Quenched free energy of a disordered Blume–Capel chain

An infinite chain has spins σ = 0, ±1. A step adds a spin, with weight x^(1 + σσ′) for its bond, times u if it is ±1 or v if it is 0. Steps are independently of type A with v = 4, B with v = 2 or C with v = 3, with probabilities 1/2, 1/4 and 1/4, and x = 4 and u = 2 throughout. Bound γ = lim ⟨ln Z⟩/N = −βf per step.

Bounds are rounded outwards (lower ones down, upper ones up), as are the least and greatest ratios below. Gaps come from the printed numbers.

The state is the last spin, ±1 or 0. From the old state (row) to the new (column), the transfer matrices are A = [34 16; 16 16], B = [34 8; 16 8] and C = [34 12; 16 12].

By Jensen, averaging Z itself bounds γ from above: (1/2)A + (1/4)B + (1/4)C = [34 13; 16 13] has the characteristic polynomial λ² − 47λ + 234 and top eigenvalue (47 + √1273)/2 ≈ 41.3396, so γ ≤ 3.7219. Multiplying each type's matrix by some c > 0 only adds ⟨ln c⟩ to γ, but can improve this annealed bound (Morita). Annealing shifts the types' frequencies to 0.524, 0.230 and 0.246, and c = (14, 16, 15) counters that. It gives [1003 378; 472 378]/2, with eigenvalue (1381 + √1104289)/4 ≈ 607.9629, and subtracting (1/2) ln 14 + (1/4) ln 16 + (1/4) ln 15 leaves γ ≤ 3.7205. Such weights on runs of 2 and 3 steps give 3.7204196 and 3.7204196. From below, ln Z is convex in the entries' logarithms, so each entry may be replaced by its geometric mean: [34 12.5207; 16 12.5207] has eigenvalue 41.0275, and γ ≥ 3.7142.

End the product of matrices with the column e = (2, 1), which doesn't change γ. A step M after the k steps W multiplies Z by a weighted mean of the ratios of WMe's components to We's, whatever came earlier. So the mean logarithms of the least and greatest ratio bound γ.
k = 0: Ae = (84, 48): 42 to 48; Be = (76, 40): 38 to 40; Ce = (80, 44): 40 to 44. So (1/2) ln 42 + (1/4) ln 38 + (1/4) ln 40 ≤ γ ≤ (1/2) ln 48 + (1/4) ln 40 + (1/4) ln 44, or 3.700 ≤ γ ≤ 3.804.
k = 1: AAe = (3624, 2112): 302/7 to 44; ABe = (3224, 1856): 806/21 to 116/3; ACe = (3424, 1984): 856/21 to 124/3; BAe = (3240, 1728): 810/19 to 216/5; BBe = (2904, 1536): 726/19 to 192/5; BCe = (3072, 1632): 768/19 to 204/5; CAe = (3432, 1920): 429/10 to 480/11; CBe = (3064, 1696): 383/10 to 424/11; CCe = (3248, 1808): 203/5 to 452/11. So 3.717 ≤ γ ≤ 3.732.
k = 2: AAAe = (157008, 91776): 43.324 to 478/11; AABe = (139312, 81280): 38.441 to 1270/33; AACe = (148160, 86528): 40.883 to 1352/33; ABAe = (137808, 79488): 42.744 to 1242/29; ABBe = (123312, 71040): 38.248 to 1110/29; ABCe = (130560, 75264): 40.496 to 1176/29; ACAe = (147408, 85632): 43.051 to 1338/31; ACBe = (131312, 76160): 38.350 to 1190/31; ACCe = (139360, 80896): 40.700 to 1264/31; BAAe = (140112, 74880): 1946/45 to 130/3; BABe = (124464, 66432): 38.414 to 346/9; BACe = (132288, 70656): 40.829 to 368/9; BBAe = (123984, 65664): 42.694 to 171/4; BBBe = (111024, 58752): 38.231 to 153/4; BBCe = (117504, 62208): 40.462 to 81/2; BCAe = (132048, 70272): 2751/64 to 732/17; BCBe = (117744, 62592): 2453/64 to 652/17; BCCe = (124896, 66432): 1301/32 to 692/17; CAAe = (148560, 83328): 43.286 to 217/5; CABe = (131888, 73856): 38.428 to 577/15; CACe = (140224, 78592): 40.857 to 614/15; CBAe = (130896, 72576): 42.720 to 2268/53; CBBe = (117168, 64896): 38.240 to 2028/53; CBCe = (124032, 68736): 40.480 to 2148/53; CCAe = (139728, 77952): 43.019 to 43.116; CCBe = (124528, 69376): 38.339 to 38.372; CCCe = (132128, 73664): 40.679 to 40.744. The unrounded ratios give 3.7200 ≤ γ ≤ 3.7219.

Gaps are relative to the plain annealed bound's excess over the last row's midpoint, 0.0015.
k | sequences | γ ≥ | γ ≤ | gap | time
2 | 27 | 3.7200 | 3.7219 | 127% | <0.01 s
3 | 81 | 3.72037 | 3.72062 | 17% | <0.01 s
4 | 243 | 3.720412 | 3.720446 | 2.3% | <0.01 s
5 | 729 | 3.7204186 | 3.7204230 | 0.29% | <0.01 s
6 | 2,187 | 3.72041938 | 3.72041997 | 0.039% | 0.02 s

The periodic chain ABCA grows at 3.7201 per step, below γ. Long pure stretches, with eigenvalues 25 + √337, 21 + 3√33 and 23 + √313, give 3.7222, above γ.